Diffusion coefficient of a two-lane exclusion process

Each site of an infinite chain is a rung, with no particle (0), one in the upper (U) or lower (L) lane, or both (2). Strings of adjacent sites change at these rates:
U0 ⇌ 0U: 1 both ways
UL ⇌ 02: 1/4 both ways
20 ⇌ LU: 1/4 both ways
2L ⇌ L2: 1/16 both ways
U ⇌ L: 2 forward, 4/3 back
In equilibrium the sites are independent, and 0, U, L, 2 have probabilities 1/2, 1/6, 1/4, 1/12. Particles are conserved, so there is no gap: if nothing else is conserved, hydrodynamics predicts that a wave of small wave number k relaxes at the rate Dk². Bound the Green–Kubo coefficient D.

Bounds are rounded outwards (lower ones down, upper ones up). Percentages come from the printed bounds, and the one after “at least” is rounded down.

The density is 7/12, and the particle number's variance per site is χ = 59/144. By the Varadhan–Spohn formula, Dχ is the infimum of ΣPc(d + δG)². The sum is over the forward moves, of probability P, rate c and particle displacement d, and δG is the change in any weighted count G of local patterns. G = 0 gives Dχ ≤ (1/12) + (1/24)(1/4) + (1/24)(1/4) + (1/48)(1/16) = 27/256, so D ≤ 243/944.

Upper bounds. Let N count a pattern, with * for any site. Scaling one count optimally removes b²/A, where b = ΣPc·d·δG and A = ΣPc·δG². For G = N(LU) − N(UL), the flux Pc, in units of 1/27648, splits by (d, δG), apart from (0, 0), as (0, −1): 2240, (0, 1): 2240, (1, −2): 145, (1, −1): 898, (1, 0): 1513, (1, 1): 360. The distinct gains from a pattern of up to 2 sites that contains no 0, alone or less its mirror image:
G | b | A | D ≤
N(UL) | 23/1536 | 227/1536 | 0.2538
N(U2) | 3/512 | 515/13824 | 0.2552
N(L2) | −1/384 | 593/18432 | 0.2570
N(LU) − N(UL) | −23/768 | 117/512 | 0.2479
N(2U) − N(U2) | −3/256 | 983/13824 | 0.2528
N(2L) − N(L2) | 1/192 | 35/576 | 0.2564
Together, N(LU) − N(UL) and N(2U) − N(U2) have A = [[3159,−311], [−311,983]]/13824 and b = (−23/768, −3/256). The weights −A⁻¹b = (0.152, 0.213) remove b·A⁻¹b, and give D ≤ 0.2403.

Lower bounds. Take other reversible rates a, of either sign, on the same moves, such that forward minus backward rates in a window equal h(window less its last site) − h(window less its first). Then ΣPa·δG = 0 for every G, and Cauchy–Schwarz gives Dχ ≥ (ΣPad)²/Σ(Pa²/c).
With each rule padded to 2 sites (an odd extra site goes on the right), take a = 1 for U0→0U, 1 for UL→02, 1 for 20→LU, 1 for 2L→L2, and otherwise 0. Then h = [U] + [2], where brackets test a pattern. So Dχ ≥ (3/16)²/(3/4), and D ≥ 27/236.
With each rule padded to 3 sites (an odd extra site goes on the right), take a = 26 for U00→0U0, 26 for U0U→0UU, 26 for U0L→0UL, 26 for U02→0U2, 11 for UL0→020, 11 for ULU→02U, 11 for ULL→02L, 11 for UL2→022, 11 for 200→LU0, 11 for 20U→LUU, 11 for 20L→LUL, 11 for 202→LU2, 1 for 2L0→L20, 1 for 2LU→L2U, 1 for 2LL→L2L, 1 for 2L2→L22, 9 for 0UU→0LU, 9 for 0UL→0LL, 15 for 0U2→0L2, −9 for UU0→UL0, 6 for UU2→UL2, −9 for LU0→LL0, 6 for LU2→LL2, −15 for 2U0→2L0, −6 for 2UU→2LU, −6 for 2UL→2LL, and otherwise 0. Then h = 26[U*] − 9[UU] − 9[UL] − 15[U2] + 6[LU] + 6[LL] + 10[L2] + 11[2*]. So Dχ ≥ (149/48)²/(1219/12), and D ≥ 0.2315.

Optimizing over all patterns, or all such rates, within a window:
sites | independent choices of a | D ≥ | D ≤ | seconds
2 | 1 | 0.1144 | 0.2400 | <0.01
3 | 3 | 0.2315 | 0.23912 | 0.03
4 | 15 | 0.2366 | 0.23905 | 0.7
5 | 59 | 0.23862 | – | 1

So 0.23862 ≤ D ≤ 0.23905, a width of 0.18% of the upper bound. The uncorrelated estimate G = 0 is too high by at least 7.6%. With the same rates at other densities (a on 4 sites, G on 3):
density | bound from G = 0 | D ≥ | D ≤
47/532 | 0.3770 | 0.3710 | 0.3720
17/70 | 0.3378 | 0.3242 | 0.3261
11/10 | 0.1544 | 0.1389 | 0.1402
69/44 | 0.08324 | 0.07779 | 0.07805